Ground state of 9 particles with the Yukawa repulsion exp(−2r)/r on a prolate spheroid

9 identical classical particles lie on the spheroid ρ² + (z/1.5)² = 1 (ρ is the distance from the z axis). Each of the 36 pairs adds v = exp(−2r)/r, with r the straight-line distance. Enclose the lowest energy E₀ over all configurations.

Bounds are rounded outwards (lower ones down, upper ones up). Gaps come from the printed bounds.

The tangent in r² at r = 2.25 gives v ≥ 0.018514 − 0.0026821r² (rounded outwards). All points lie in a ball of squared radius 2.25, so Σ_pairs r² ≤ 182.25, and E₀ ≥ 0.177. A regular 9-gon at ρ = 1 has the distances 0.684, 1.286, 1.732, 1.97. Unrounded, they give v = 0.372, 0.0595, 0.0181, 0.00988, so E₀ ≤ 4.14.

The best of 600 numerical descents (point group C2), with its particles grouped by place on the meridian, and with distances and energies from the unrounded positions:
particles | ρ | z | azimuths φ (°) | nearest r | Σv within
1 | 0.243 | 1.455 | 124 | 1.204 | 0
3 | 0.85 to 0.95 | 0.45 to 0.79 | 0 166 261 | 1.2 to 1.33 | 0.1116
1 | 1 | 0 | 68 | 1.311 | 0
3 | 0.85 to 0.95 | −0.79 to −0.45 | 137 235 331 | 1.2 to 1.33 | 0.1116
1 | 0.243 | −1.455 | 13 | 1.204 | 0
Pairs between rows add 0.1861 (1 with 2), 0.0195 (1 with 3), 0.0130 (1 with 4), 0.0010 (1 with 5), 0.0949 (2 with 3), 0.2366 (2 with 4), 0.0130 (2 with 5), 0.0949 (3 with 4), 0.0195 (3 with 5), 0.1861 (4 with 5). The total, verified and rounded up, gives E₀ ≤ 1.088.

Let K(x, x′) = Σ_m K_m(s, s′) cos m(φ − φ′), s being the place on the meridian. If each K_m is a positive semidefinite form in a few functions of s, then Σ_ij K, with i = j included, is a sum of squares. Subtracting it and sharing the one-body terms among the pairs gives E₀ ≥ 36 min [v − 2K(x, x′) + W(x) + W(x′)] with W = −K(x, x)/8. With functions adapted to the trial configuration above, a semidefinite program picks K at sampled positions, and the minimum is then bounded rigorously on small cells that cover all positions. Its dual, the relaxed optimum, is a pair distribution that no configuration need have. The table gives its (uncertified) particle count and mean z in zones cut midway between the rows above. Gaps are relative to 9a|v′(a)| = 1.94, with a = 1.28 the median nearest distance.
functions for m = 0, 1, … | relaxed optimum | lower bound | gap | seconds
4 1 | 0.03 at 1.44, 4.5 at 0.9, 0.02 at ≈0, 4.43 at −0.91, 0.02 at −1.44 | 0.574 | 26% | 6.7
5 3 1 | 0.5 at 1.47, 3.96 at 0.69, 0.01 at 0.02, 4 at −0.67, 0.53 at −1.48 | 0.959 | 6.6% | 6.5
7 4 3 2 | 0.92 at 1.48, 3.56 at 0.59, 0.04 at ≈0, 3.56 at −0.59, 0.92 at −1.48 | 1.056 | 1.6% | 6.7
9 7 5 4 3 1 | 1 at 1.5, 3.49 at 0.58, 0.01 at −0.02, 3.5 at −0.58, 1 at −1.5 | 1.061 | 1.4% | 6.8
12 10 8 7 6 5 3 2 | 1 at 1.49, 3.47 at 0.58, 0.05 at 0.01, 3.48 at −0.58, 1 at −1.49 | 1.065 | 1.2% | 10

Of the best kernel's gap of 0.023 (with shares from unrounded values), 40% is the trial's Σ_ij K, led by m = 2 (21%), m = 1 (7%) and m = 7 (5%). Passing from sampled positions to whole cells loses 3%, and the rest is pairs above the minimum.

The number n of particles with |z| < 1.5 cos(7π/16) ≈ 0.293 is 1 in the trial and 0.05 in the best kernel's relaxed optimum. Once n is fixed, pairs with two, one or no particles there can have separate minima. For n = 1 a new kernel gives 8 × 0.0298 + 28 × 0.029578 ≥ 1.066. One more kernel is made for n = 0 and one for n = 2 to 9 together (27 s in all), and each n takes the best bound from any kernel, the earlier ones included:
n | E, at least
0 | 1.065
1 | 1.066
2 | 1.068
3 | 1.070
4 | 1.071
5 | 1.073
6 | 1.074
7 | 1.075
8 to 9 | 1.076
No value of n is ruled out. In all, 1.065 ≤ E₀ ≤ 1.088, a gap of 1.2% against the tangent's 47%.